Stability against breakup of charges (+1, −1, −1, −1, +2) of masses (10, 5, 2, 2, 1) in a plane

Five point charges move in a continuous plane, with H = Σ pᵢ²/2mᵢ + Σᵢ<ⱼ qᵢqⱼ/rᵢⱼ and ħ = 1. Particles 1 to 5 have charges +1, −1, −1, −1, +2 and masses 10, 5, 2, 2, 1. E is the bottom of the spectrum, at zero total momentum, with identical particles symmetric in space. Labels such as 12 name groups of particles. Is there a bound state, and by how much?

All bounds are rounded outwards (lower ones down, upper ones up), with T and the required −V rounded up. Percentages come from the printed numbers and, except the first trial function's, are rounded down.

By the HVZ theorem the continuum starts at the lowest breakup into two fragments. A trial energy proves binding only against lower bounds on those. A fragment with no attraction counts as 0, and a pair with attraction −g/r and ν = 1/mᵢ + 1/mⱼ has −2g²/ν. Triples are bounded below by a verified local energy (Barta) or by their pairs, and quadruples by a splitting into triples. Upper bounds come from Gaussians or from their own breakups. Rounded outwards:
12: g = 1, ν = 0.3, energy [−6.6667, −6.6666]
13, 14: g = 1, ν = 0.6, energy [−3.3334, −3.3333]
25: g = 2, ν = 1.2, energy [−6.6667, −6.6666]
35, 45: g = 2, ν = 1.5, energy [−5.3334, −5.3333]
123, 124: [−6.6866, −6.6668], at least 0.0014% below its pair 12
125: [−6.7560, −6.6878], at least 0.31% below its pair 12
134: [−3.7399, −3.7146], at least 11% below its pair 13
135, 145: [−5.3434, −5.3333], not shown to be below its pair 35
235, 245: [−9.5704, −9.5171], at least 42% below its pair 25
345: [−8.2921, −8.2561], at least 54% below its pair 35
1234: [−6.7644, −6.6668]
1235, 1245: [−14.6224, −12.3014]
1345: [−11.4094, −9.5847]
2345: [−11.1591, −10.0611]

The breakups, up to symmetry, are:
fragments | their charges | energy
345 + 12 | 0, 0 | [−14.9588, −14.9227]
235 + 14 | 0, 0 | [−12.9038, −12.8504]
1235 + 4 | +1, −1 | [−14.6224, −12.3014]
123 + 45 | −1, +1 | [−12.0200, −12.0001]
134 + 25 | −1, +1 | [−10.4066, −10.3812]
2345 + 1 | −1, +1 | [−11.1591, −10.0611]
1345 + 2 | +1, −1 | [−11.4094, −9.5847]
125 + 34 | +2, −2 | [−6.7560, −6.6878]
1234 + 5 | −2, +2 | [−6.7644, −6.6668]
135 + 24 | +2, −2 | [−5.3434, −5.3333]
234 + 15 | −3, +3 | 0
The lowest is 345 + 12.

A first trial function is exp(−Σ aᵢⱼrᵢⱼ²), with a₁₂ = 17, a₁₃ = a₁₄ = 0.070, a₂₅ = 0.029, a₃₅ = a₄₅ = 1.9 and the rest zero. Its kinetic energy is Σaν ≈ (17 × 0.3 + 2 × 0.070 × 0.6 + 0.029 × 1.2 + 2 × 1.9 × 1.5) ≈ 10.92. Each ⟨1/r⟩ is √(2π/Ω), where Ω is the pair's resistance in a network of conductances aᵢⱼ: Ω₁₂ = 0.05874, Ω₁₃ = Ω₁₄ = 6.180, Ω₁₅ = 6.098, Ω₂₃ = Ω₂₄ = 6.219, Ω₂₅ = 6.136, Ω₃₄ = 1.015, Ω₃₅ = Ω₄₅ = 0.5153. The potential energy is −10.34 − 2 × 1.008 + 2 × 1.015 + 2 × 1.005 − 2 × 1.012 + 2.488 − 4 × 3.492 ≈ −21.82. The total, about −10.90, is 27% short of −14.9588.

Sums of such Gaussians, symmetrized and with every aᵢⱼ locally optimized as a random search adds terms, under a growing cap on their widths, give in ball arithmetic the upper bounds U. Margins are relative, and rounded down.
Gaussians | U | margin below −14.9588 | below −14.9227 (no proof) | seconds
1 | −12.03 | −19.6% | −19.4% | 0.1
4 | −14.33 | −4.21% | −3.98% | 0.5
12 | −14.98 | 0.141% | 0.383% | 1.3
35 | −15.4732 | 3.43% | 3.68% | 2.9
100 | −15.5807 | 4.15% | 4.40% | 6.8
300 | −15.6003 | 4.28% | 4.54% | 30

U first passes −14.9588 with 12 Gaussians. The system is bound, by at least 0.641. A separate splitting of H into triples gives E ≥ −21.680, so the binding energy is at most 6.76.

In the last trial state (⟨1/r⟩ is rounded so as to raise the energy, and ⟨r⟩ is uncertified):
pairs | qᵢqⱼ | ⟨1/r⟩ | ⟨r⟩ | ⟨r⟩ of the pair alone
12 | −1 | 10.999 | 0.199 | 0.150
13, 14 | −1 | 4.0717 | 0.473 | 0.300
15 | +2 | 3.2349 | 0.485 | –
23, 24 | +1 | 3.2457 | 0.498 | –
25 | −2 | 4.4561 | 0.450 | 0.300
34 | +1 | 2.9084 | 0.536 | –
35, 45 | −2 | 4.7535 | 0.416 | 0.375
Its potential energy is thus V ≤ −31.199, and its kinetic energy is found to be T ≤ 18.361/m₁ + 17.627/m₂ + 4.1046/m₃ + 4.1046/m₄ + 6.1344/m₅. For other masses the same state, best dilated, gives E ≤ −V²/(4T). That proves binding if it's below each breakup whose fragments don't have opposite charges, since a 1/r tail binds any that do. For a fragment of three or more, lighter particles keep the lower bound, and ones f times as heavy at worst multiply it by f. For example:
change | T | E ≤ | those breakups ≥ | verdict
m₁ × 0.8 | 16.060 | −15.152 | −14.446 (12 + 345) | bound
m₁ × 1.25 | 15.234 | −15.973 | −15.435 (12 + 345) | bound
m₂ × 0.8 | 16.482 | −14.764 | −14.007 (12 + 345) | bound
m₂ × 1.25 | 14.896 | −16.336 | −15.985 (12 + 345) | bound
m₃ × 0.8 | 16.114 | −15.101 | −14.959 (12 + 345) | bound
m₃ × 1.25 | 15.191 | −16.018 | −17.032 (12 + 345) | undecided
m₅ × 0.8 | 17.135 | −14.201 | −14.959 (12 + 345) | undecided
m₅ × 1.25 | 14.374 | −16.929 | −17.032 (12 + 345) | undecided
m₃ and m₄ × 0.8 | 16.627 | −14.635 | −14.959 (12 + 345) | undecided
m₃ and m₄ × 1.25 | 14.780 | −16.464 | −17.032 (12 + 345) | undecided
At the original masses it's enough that −V ≥ 30.554 > √(4 × 15.601 × 14.9588). The repulsions add up to at most 15.87 and can only raise thresholds, so they could all be 4.0% stronger.